Sharing the kinetic energy among the terms of the potential −4/r^(3/2) + 4r + r² in four dimensions

In the continuum in four dimensions, H = −∇² + V(r) (ħ = 1, mass ½), with V(r) = −4/r^(3/2) + 4r + r². Bound the lowest level E for ℓ = 0, ℓ = 2 and ℓ = 4 by splitting H into three one-term problems. Errors, in brackets, are relative to the kinetic energy.

Bounds are rounded outwards (lower ones down, upper ones up), and the scaled levels ε are rounded down. Errors come from the printed numbers.

Give each term a share x of T = −∇². The lowest level of a sum is at least the sum of the lowest levels, which by scaling are 256ε/x³ for −4/r^(3/2), 4^(2/3) x^(1/3) ε for 4r and √x ε for r². Each ε is the level for coefficients of unit size. It depends on λ, where the centrifugal term is (λ² − ¼)/r². For r², ε = 2 + 2λ. Validated node counts bound ε from below in the other cases. The best shares make ⟨T⟩ equal in the pieces' own ground states. Next, λ²/r² can have its own shares y, so that a piece's kinetic part is proportional to x(−d²/dr² − 1/(4r²)) + yλ²/r², and its own λ is λ√(y/x). The best y make the pieces agree on ⟨1/r²⟩ too. Moments are uncertified, as is a piece's slack, which is its energy in the true state minus its lowest level. Errors are measured from the middle of the true level's interval.

For ℓ = 0, λ = 1, and the true level has −2.0203 < E < −2.0202, ⟨T⟩ ≈ 18.2 and ⟨1/r²⟩ ≈ 13.2. With ε = −0.0178006, 2.87209 and 4, equal shares give −123.0 + 5.0 + 2.3, or E ≥ −116 (626%), and ⟨T⟩ ≈ 1110, 5.02 and 3.46. Shares 0.9371, 0.0502 and 0.0127 give −5.538 + 2.670 + 0.451, or E ≥ −2.42 (2.2%), with ⟨T⟩ ≈ 17.7, 17.7 and 17.7, and ⟨1/r²⟩ ≈ 13.3, 9.43 and 8.87. With both kinds of share:
term | x | y | own λ | ε | level | ⟨1/r²⟩ | share of slack
−4/r^(3/2) | 0.818 | 0.97144 | 1.0898 | −0.0120566 | −5.639 | 13.3 | 24%
4r | 0.14 | 0.0229 | 0.40444 | 2.22939 | 2.917 | 13.3 | 49%
r² | 0.042 | 0.00566 | 0.36710 | 2.73419 | 0.560 | 13.3 | 27%
This sums to E ≥ −2.17 (0.82%), so y removes 63% of the error. The radial function exp(−½r/b) has ⟨H⟩ ≈ 0.25/b² − 0.886227/b^(3/2) + 16b + 20b². At b = 0.121 that is 17.075 − 21.056 + 1.936 + 0.293, so E ≤ −1.75 (1.5%). The radial function exp(−½(r/b)^0.8) has ⟨H⟩ ≈ 0.0775449/b² − 0.375226/b^(3/2) + 30.8102b + 77.9689b². At b = 0.0652 that is 18.2414 − 22.5383 + 2.0088 + 0.3314, so E ≤ −1.956 (0.35%).

For ℓ = 2, λ = 3, and the true level has 12.49207 < E < 12.49208, ⟨T⟩ ≈ 7.19 and ⟨1/r²⟩ ≈ 0.633. With ε = −0.0000746152, 4.65816 and 8, equal shares give −0.516 + 8.139 + 4.619, or E ≥ 12.24 (3.5%), and ⟨T⟩ ≈ 4.64, 8.14 and 6.93. Shares 0.298, 0.397 and 0.305 give −0.722 + 8.627 + 4.418, or E ≥ 12.32 (2.4%), with ⟨T⟩ ≈ 7.27, 7.24 and 7.24, and ⟨1/r²⟩ ≈ 0.724, 0.623 and 0.604. With both kinds of share:
term | x | y | own λ | ε | level | ⟨1/r²⟩
−4/r^(3/2) | 0.069 | 0.341 | 6.6692 | −0.000000880464 | −0.68613 | 0.637
4r | 0.481 | 0.382 | 2.6735 | 4.39259 | 8.67246 | 0.634
r² | 0.45 | 0.277 | 2.3537 | 6.70744 | 4.49949 | 0.633
This sums to E ≥ 12.4858 (0.087%), so y removes 96% of the error. The radial function r² exp(−½(r/b)^1.6) has ⟨H⟩ ≈ 2.10092/b² − 1.082268/b^(3/2) + 10.68655b + 7.70254b². At b = 0.541 that is 7.17819 − 2.71981 + 5.78142 + 2.25439, so E ≤ 12.4942 (0.030%).

For ℓ = 4, λ = 5, and the true level has 19.22266 < E < 19.22267, ⟨T⟩ ≈ 9.08 and ⟨1/r²⟩ ≈ 0.309. With ε = −0.00000449113, 6.14867 and 12, equal shares give −0.0310 + 10.7427 + 6.9282, or E ≥ 17.63 (18%), and ⟨T⟩ ≈ 0.279, 10.7 and 10.4. Shares 0.139, 0.427 and 0.434 give −0.4281 + 11.6671 + 7.9054, or E ≥ 19.144 (0.87%), with ⟨T⟩ ≈ 9.24, 9.11 and 9.11, and ⟨1/r²⟩ ≈ 0.345, 0.310 and 0.304. With both kinds of share:
term | x | y | own λ | ε | level | ⟨1/r²⟩
−4/r^(3/2) | 0.025 | 0.153 | 12.369 | −0.0000000248776 | −0.40759 | 0.311
4r | 0.43 | 0.429 | 4.9942 | 6.14461 | 11.68666 | 0.309
r² | 0.545 | 0.418 | 4.3788 | 10.7576 | 7.94170 | 0.309
This sums to E ≥ 19.2207 (0.022%), so y removes 98% of the error. The radial function r⁴ exp(−½(r/b)^1.8) has ⟨H⟩ ≈ 4.34205/b² − 0.9308176/b^(3/2) + 11.26612b + 8.30529b². At b = 0.691 that is 9.09366 − 1.62049 + 7.78489 + 3.96562, so E ≤ 19.2237 (0.011%).